Three protons and three neutrons in the 0f7/2 shell with J = 0 and J = 1 pairing: bounds on the lowest I = 3, T = 0 level

Three protons and three neutrons occupy one j = 7/2 orbit, a finite basis of 16 states, as in the simplest model of ⁴⁶V on a ⁴⁰Ca core. In MeV,
H = −n₀ − 0.25 n₁,
where n_J counts the pairs of angular momentum J = 0, …, 7 (isospin 1 for even J, 0 for odd). Bound E, the lowest of the twelve levels with total spin I = 3 and isospin T = 0.

Bounds are rounded outwards (lower ones down, upper ones up). Gaps and percentages come from the printed numbers.

⟨H⟩ depends only on the mean n_J ≥ 0, so minimizing it under any conditions that every state obeys bounds E from below. There are 6·5/2 = 15 pairs, so E ≥ 15·(−1) = −15. Written as a sum over pairs, T² fixes Y = n₀ + n₂ + n₄ + n₆ at T(T + 1)/2 + 3·6·4/8 = 9. Likewise I² fixes X = 2 n₁ + 6 n₂ + 12 n₃ + 20 n₄ + 30 n₅ + 42 n₆ + 56 n₇ at I(I + 1) + 6·4·j(j + 1) = 12 + 378 = 390. These sum rules give −7.72, at n₀ = 54/7, n₆ = 9/7 and n₇ = 6.

The square of the rank-k multipole operator (k = 2, …, 7) can't be negative. Recoupled into pairs, it is G_k = 6 + 2 Σ R_k(J) n_J ≥ 0, with R_k(J) = −8(−1)^J{7/2 7/2 J; 7/2 7/2 k} (a 6j symbol). The isovector one (k ≥ 1) is G′_k = 18 + 2 (Σ_(J even) − 3 Σ_(J odd)) R_k(J) n_J ≥ 0. The SO(5) quasi-spin Casimir gives n₀ = [(6 − v)(16 − v)/4 + t(t + 1)]/8 at seniority v and reduced isospin t. State counting allows (v, t) = (2, 0), (4, 1) and (6, 0), with n₀ = 7/4, 1 and 0, so n₀ ≤ 7/4.

Of these 14 inequalities the minimum violates six. Each step imposes the violated one that raises the bound most. Only the closest runners-up are named, and bounds come from the unrounded minima.
1. Imposing n₀ ≤ 7/4 gives E ≥ −2.91, at n₀ = 7/4, n₁ = 167/36, n₆ = 29/4 and n₇ = 49/36. In its place, G₅ (which was −9.6) would give −4.79, G₇ (which was −9.4) would give −5.35 and G₃ (which was −8.2) would give −5.75.
2. G′₇ = 18 − (12870 n₀ + 30030 n₁ + 6006 n₂ + 8190 n₃ + 910 n₄ + 630 n₅ + 30 n₆ + 6 n₇)/6435 is −7.18 there. Imposing G′₇ ≥ 0 gives E ≥ −2.51, at n₀ = 7/4, n₁ ≈ 3.02, n₄ ≈ 0.446, n₅ ≈ 2.98 and n₆ ≈ 6.80. In its place, G₃ (which was −10) would give −2.51 and G′₂ (which was −9.7) would give −2.75.
3. G₃ = 6 − (462 n₀ + 286 n₁ + 22 n₂ − 186 n₃ − 202 n₄ + 6 n₅ + 238 n₆ − 98 n₇)/231 is −7.9 there. Imposing G₃ ≥ 0 gives E ≥ −2.50, at n₀ = 7/4, n₁ ≈ 2.982, n₄ ≈ 3.907, n₅ ≈ 0.1352, n₆ ≈ 3.343 and n₇ ≈ 2.883.
4. G′₂ = 18 + (210 n₀ − 510 n₁ + 98 n₂ − 30 n₃ − 70 n₄ + 330 n₅ − 70 n₆ − 294 n₇)/105 is −5.46 there. Imposing G′₂ ≥ 0 gives E ≥ −2.42, at n₀ = 7/4, n₁ ≈ 2.64, n₄ ≈ 3.80, n₅ ≈ 0.936, n₆ ≈ 3.45 and n₇ = 63/26. In its place, G₅ (which was −1.9) would give −2.42.
5. G₅ = 6 − (6006 n₀ + 286 n₁ − 3146 n₂ + 78 n₃ + 2678 n₄ − 2178 n₅ + 742 n₆ − 98 n₇)/3003 is −1.23 there. Imposing G₅ ≥ 0 gives E ≥ −2.38, at n₀ = 7/4, n₁ ≈ 2.48, n₂ ≈ 0.787, n₄ ≈ 3.21, n₅ ≈ 0.670, n₆ ≈ 3.25 and n₇ ≈ 2.85.
Now all 14 hold, and G′₇ is no longer tight. The linear program's multipliers give a certificate, in which no term after the first is negative in this sector. Using Σ n_J = 15,
H = −697/294 + (11/140) n₃ + (49/60) (7/4 − n₀) + (11/256) G₃ + (3/256) G′₂ + (143/4480) G₅ + (41/480) (Y − 9) + (131/47040) (X − 390) ≥ −697/294.
Leaving out one group at a time, the linear program falls to −3.21 without seniority, to −2.51 without the odd-rank G_k and to −2.42 without the G′_k, and can spare the even-rank G_k.

Trial states in this sector bound E from above. One of greatest G₂, with n_J ≈ 0.84, 1.31, 3.39, 0.89, 1.69, 0.74, 3.08, 3.05, gives E ≤ −1.16. The best I = 3, T = 0 vector in 214 determinants (20 ms), with n_J ≈ 1.74, 0.64, 1.41, 1.41, 2.73, 1.69, 3.13, 2.26, gives E ≤ −1.89. The best vector's excess of 0.49 MeV over −2.38 comes from the certificate's terms (multiplier times value in the unrounded state), led by (3/256)·14.4 for G′₂ (34%), (11/256)·2.82 for G₃ (25%), (11/140)·1.41 for n₃ (23%) and (143/4480)·1.99 for G₅ (13%). The other 5% is rounding and smaller terms.

For O of the form a†a†a† (T1) or a†a†a (T2), the three-body terms of O†O + OO† ≥ 0 cancel, which leaves 37 matrix conditions on the n_J, of size ≤ 8. Step 5 violates 14, above all T2 at rank 3/2 and isospin 1/2. That one implies −58 n₀ − 88 n₁ + 111 n₂ + 66 n₃ − 8 n₄ + 131 n₅ − 16 n₆ − 15 n₇ ≥ 0, where step 5 has −265, and this cut alone gives −2.22. With all 37, a minimum (uncertified) has n_J ≈ 1.75, 1.65, 1.96, 0.02, 2.77, 1.13, 2.53, 3.20.
conditions | E ≥ | gap | time
sum rules | −7.72 | 405% | <1 ms
linear program | −2.38 | 34% | 2 ms
+ T1 | −2.38 | 34% | 30 ms
+ T2 | −2.17 | 19% | 70 ms
Gaps to the upper bound are shares of the 1.44 MeV of binding below −0.45, the mean energy of all T = 0 states. So −2.17 ≤ E ≤ −1.89 MeV, with the lower bound from the T2 row, whose own certificate isn't printed.

Nearby spins have these numbers of levels, two lower bounds and upper bound.
I | levels | linear program | + T1, T2 | E ≤
1 | 7 | −2.40 | −2.19 | −2.06
2 | 4 | −1.77 | −1.54 | −1.31
3 | 12 | −2.38 | −2.17 | −1.89
4 | 8 | −1.73 | −1.50 | −1.25
5 | 12 | −2.33 | −2.12 | −1.87
6 | 9 | −1.66 | −1.44 | −1.15
7 | 11 | −2.25 | −2.04 | −1.84
8 | 6 | −1.57 | −1.35 | −1.11
The lowest T = 0 level lies at or below −2.06. Run on all 14 possible spins, listed or not, the linear program leaves I = 1, 3, 5 or 7 for it, the least bound among the rest being −1.77 at I = 2. Adding T1 and T2 leaves I = 1, 3 or 5, the least bound among the rest being −2.04 at I = 7.